A one-dimensional mixture of three Bose gases and one Fermi gas with contact repulsion

Spinless particles fill an infinite line, with ħ = 1, total density 1 and pair potentials λc δ(x − x′). We bound the ground-state energy per particle, E, at λ = 0.02, 0.2, 1 and 2.

Species | Density | Mass | c with A | c with B | c with C | c with D
A (boson) | 0.3 | 1 | 4 | 2 | 3 | 1
B (boson) | 0.3 | 5 | 2 | 6 | 4 | 0
C (boson) | 0.1 | 4 | 3 | 4 | 5 | 2
D (fermion) | 0.3 | 1.25 | 1 | 0 | 2 | –

Bounds on E and e(γ) are rounded outwards (lower ones down, upper ones up). Gaps come from the printed numbers.

A Lieb–Liniger gas of density n, inverse mass μ and coupling g has the energy density μn³e(γ)/2, with γ = g/(μn). Here e rises from γ at weak coupling to π²/3, and is enclosed from its integral equation, at the unrounded γ. The lowest state of any symmetry is bosonic, so this is a lower bound for any set of species that share μ and g. Split H into such pieces, where the μ's of those that hold a species add to at most its 1/mass, and the g's of those that hold a pair to at most its λc. The pieces' energies add to a lower bound. Like fermions never meet, so their coupling counts as ∞.

λ | Piece | n | μ | g | γ | e(γ) ≥ | Energy
0.02 | ABC | 0.7 | 0.11 | 0.04 | 0.519 | 0.37786 | 0.007128
0.02 | ACD | 0.7 | 0.019 | 0.02 | 1.50 | 0.86379 | 0.002815
0.02 | BC | 0.4 | 0.056 | 0.04 | 1.79 | 0.97338 | 0.001744
0.02 | A | 0.3 | 0.871 | 0.02 | 0.0765 | 0.067932 | 0.000799
0.02 | B | 0.3 | 0.034 | 0.04 | 3.92 | 1.5681 | 0.000720
0.02 | D | 0.3 | 0.781 | ∞ | ∞ | 3.2898 | 0.034686
So E ≥ 0.04789. Unused coupling: CD 0.02.
0.2 | ABC | 0.7 | 0.17 | 0.386 | 3.24 | 1.414 | 0.0412
0.2 | ACD | 0.7 | 0.08 | 0.2 | 3.57 | 1.491 | 0.0205
0.2 | AB | 0.6 | 0.01 | 0.0137 | 2.28 | 1.144 | 0.0012
0.2 | A | 0.3 | 0.74 | 0.2003 | 0.902 | 0.5903 | 0.0059
0.2 | B | 0.3 | 0.02 | 0.8003 | 133 | 3.193 | 0.0009
0.2 | D | 0.3 | 0.72 | ∞ | ∞ | 3.289 | 0.0320
So E ≥ 0.101. Unused coupling: AB 0.0003, AC 0.014, BC 0.414, CC 0.414, CD 0.2.
1 | ABC | 0.7 | 0.2 | 2 | 14.3 | 2.543 | 0.0872
1 | ACD | 0.7 | 0.05 | 0.16 | 4.57 | 1.694 | 0.0145
1 | AD | 0.6 | 0.43 | 0.839 | 3.25 | 1.416 | 0.0658
1 | A | 0.3 | 0.32 | 1.001 | 10.4 | 2.340 | 0.0101
1 | D | 0.3 | 0.32 | ∞ | ∞ | 3.289 | 0.0142
So E ≥ 0.191. Unused coupling: AC 0.84, AD 0.001, BB 4, BC 2, CC 2.84, CD 1.84.
2 | ABC | 0.7 | 0.2 | 4 | 28.6 | 2.875 | 0.0986
2 | ACD | 0.7 | 0.05 | 0.2 | 5.71 | 1.878 | 0.0161
2 | AD | 0.6 | 0.7 | 1.8 | 4.29 | 1.641 | 0.1241
2 | A | 0.3 | 0.05 | 2 | 133 | 3.193 | 0.0022
2 | D | 0.3 | 0.05 | ∞ | ∞ | 3.289 | 0.0022
So E ≥ 0.243. Unused coupling: AC 1.8, BB 8, BC 4, CC 5.8, CD 3.8.

From above, a group of species shares one Lieb–Liniger wavefunction, with μ averaged over its particles and g over its pairs. Groups that overlap are independent, and add the mean field λc n n′ for each two of their species. Separate domains divide the line; n is then the density inside one, and its energy is weighted by its share.

λ | Group | Domain (share) | n | μ | g | γ | e(γ) ≤ | Energy
0.02 | A | 1 (1) | 0.3 | 1 | 0.08 | 0.267 | 0.2129 | 0.002874
0.02 | BC | 1 (1) | 0.4 | 0.2125 | 0.10375 | 1.22 | 0.7427 | 0.005050
0.02 | D | 1 (1) | 0.3 | 0.8 | ∞ | ∞ | 3.290 | 0.035532
Mean field adds 0.008400, so E ≤ 0.05186.
0.2 | A | 1 (0.89) | 30/89 | 1 | 0.8 | 2.37 | 1.174 | 0.0200
0.2 | B | 1 (0.89) | 30/89 | 0.2 | 1.2 | 17.8 | 2.666 | 0.0091
0.2 | D | 1 (0.89) | 30/89 | 0.8 | ∞ | ∞ | 3.290 | 0.0449
0.2 | C | 2 (0.11) | 10/11 | 0.25 | 1 | 4.40 | 1.664 | 0.0172
Mean field adds 0.0607, so E ≤ 0.152.
1 | AB | 1 (0.89) | 60/89 | 0.6 | 3.5 | 8.65 | 2.206 | 0.1805
1 | D | 1 (0.89) | 30/89 | 0.8 | ∞ | ∞ | 3.290 | 0.0449
1 | C | 2 (0.11) | 10/11 | 0.25 | 5 | 22.0 | 2.769 | 0.0286
Mean field adds 0.1011, so E ≤ 0.356.
2 | A | 1 (0.42) | 5/7 | 1 | 8 | 11.2 | 2.390 | 0.1829
2 | B | 2 (0.48) | 0.625 | 0.2 | 12 | 96.0 | 3.158 | 0.0370
2 | D | 2 (0.48) | 0.625 | 0.8 | ∞ | ∞ | 3.290 | 0.1542
2 | C | 3 (0.1) | 1 | 0.25 | 10 | 40.0 | 2.985 | 0.0373
So E ≤ 0.412.

Method | λ = 0.02 | λ = 0.2 | λ = 1 | λ = 2
E ≥, pieces of one species (0.03 s per λ) | 0.04143 | 0.060 | 0.078 | 0.083
E ≥, pieces of up to two species (0.09 s) | 0.04629 | 0.089 | 0.168 | 0.215
E ≥, pieces of up to three species (0.1 s) | 0.04789 | 0.101 | 0.191 | 0.243
E ≥, pieces of up to four species (0.2 s) | 0.04789 | 0.101 | 0.191 | 0.243
E ≤, all independent | 0.05224 | 0.169 | 0.619 | 1.164
E ≤, one group | 1.02809 | 1.029 | 1.029 | 1.029
E ≤, all apart | 0.14119 | 0.391 | 0.665 | 0.760
E ≤, best grouping | 0.05186 | 0.152 | 0.356 | 0.412
best gap/upper bound | 7.7% | 34% | 46% | 41%